Charge transfer with four strictly correlated electrons on 8 sites of a face-centred cubic lattice

A finite lattice model has four electrons, at most one per site. With coordinates in units of 1/√2, the sites are A (1,0,0), B (0,1,0), C (3,2,0), D (1,1,1), E (0,2,1), F (2,2,1), G (1,3,1), H (1,2,2). The Coulomb pair energy 120/r is rounded to w = 120, 85, 69, 60, 54 at squared distances r² = 1, 2, 3, 4, 5. For 0 ≤ x ≤ 0.7 the mean occupations are ρ = A 0.3 + x, B 0.35, C 1 − x, D 0.45, E 0.35, F 0.8, G 0.4, H 0.35. A plan is a mixture of configurations (lists of occupied sites) with these means, and V(x) is the least mean repulsion of any plan.

The pair energies are
    B  C   D   E   F   G   H
A 120 60 120  69  69  54  60
B     54 120 120  69  69  69
C         69  54 120  69  60
D            120 120  85 120
E                 85 120 120
F                    120 120
G                        120

Lower bounds. For a potential u on the sites, let c be the least of repulsion minus summed u over the 70 configurations. Averaging over a plan gives V(x) ≥ c + Σ u_i ρ_i(x), a line of slope u_A − u_C. Each u below is optimal at the stated x, and a configuration that attains c is in brackets.
1. At x = 0, u = (0, 9, 15, 111, 40, 126, 55, 66) has c = 457 − 181 = 276 (ACDG) and Σuρ = 228 − 15x, so V ≥ 504 − 15x.
2. At x = 0.7, u = (50, 59, 0, 126, 75, 111, 60, 66) has c = 501 − 280 = 221 (ABFG) and Σuρ = 254.5 + 50x, so V ≥ 475.5 + 50x.
3. Lines 1 and 2 cross at x ≈ 0.44, where u = (15, 24, 0, 111, 40, 111, 40, 66) has c = 507 − 216 = 291 (ABFH) and Σuρ = 204.75 + 15x, so V ≥ 495.75 + 15x.
4. Lines 1 and 3 cross at x ≈ 0.28, where u = (0, 9, 0, 111, 40, 111, 40, 66) has c = 457 − 151 = 306 (ACDG) and Σuρ = 195, so V ≥ 501.
5. Lines 2 and 3 cross at x ≈ 0.58, where u = (30, 39, 0, 126, 55, 111, 40, 66) has c = 507 − 246 = 261 (ABFH) and Σuρ = 226.5 + 30x, so V ≥ 487.5 + 30x.

Upper bounds. At both ends, and wherever the highest line changes, a plan attains it:
x = 0: 0.3 ACEF + 0.25 BCFH + 0.2 CDFG + 0.1 BCDG + 0.1 CDGH + 0.05 CDEF costs 0.3·457 + 0.25·492 + 0.2·583 + 0.1·466 + 0.1·523 + 0.05·568 = 504.
Lines 1 and 4, x = 3/15 = 0.2: 0.3 ACEF + 0.25 BCFH + 0.2 ADFG + 0.1 BCDG + 0.1 CDGH + 0.05 CDEF costs 0.3·457 + 0.25·492 + 0.2·568 + 0.1·466 + 0.1·523 + 0.05·568 = 501.
Lines 4 and 3, x = 5.25/15 = 0.35: 0.25 ACEF + 0.25 ADFG + 0.2 BCFH + 0.1 AEFH + 0.1 BCDG + 0.05 ACDG + 0.05 BCDH costs 0.25·457 + 0.25·568 + 0.2·492 + 0.1·523 + 0.1·466 + 0.05·457 + 0.05·492 = 501.
Lines 3 and 5, x = 8.25/15 = 0.55: 0.25 ACEF + 0.25 ADFG + 0.2 ABFH + 0.1 AEFH + 0.1 BCDG + 0.05 ACDG + 0.05 BCDH costs 0.25·457 + 0.25·568 + 0.2·507 + 0.1·523 + 0.1·466 + 0.05·457 + 0.05·492 = 504.
Lines 5 and 2, x = 12/20 = 0.6: 0.25 ABFH + 0.2 ACEF + 0.2 ADFG + 0.1 ACDG + 0.1 AEFH + 0.1 BCDG + 0.05 ADEF costs 0.25·507 + 0.2·457 + 0.2·568 + 0.1·457 + 0.1·523 + 0.1·466 + 0.05·583 = 505.5.
x = 0.7: 0.35 ABFH + 0.2 ACDG + 0.15 ADEF + 0.1 ACEF + 0.1 ADFG + 0.1 AEFG costs 0.35·507 + 0.2·457 + 0.15·583 + 0.1·457 + 0.1·568 + 0.1·517 = 510.5.
Mixing neighbouring plans attains it in between, so V is exact throughout. Its greatest sag below its end-to-end chord is 6.25, and relative to that the largest gap was 78% with 2 lines, 18% with 3 and 6.9% with 4.

At a kink two potentials are optimal, so their difference stops a combination of counts n from fluctuating:
x | slope | in every optimal plan
0.2 | −15 → 0 | n(CFG) = 2
0.35 | 0 → 15 | n(AB) = 1
0.55 | 15 → 30 | n(ABDE) = 2
0.6 | 30 → 50 | n(ABEG) = 2
For any bias b between 30 and 50, V(x) − bx is least at x = 0.6.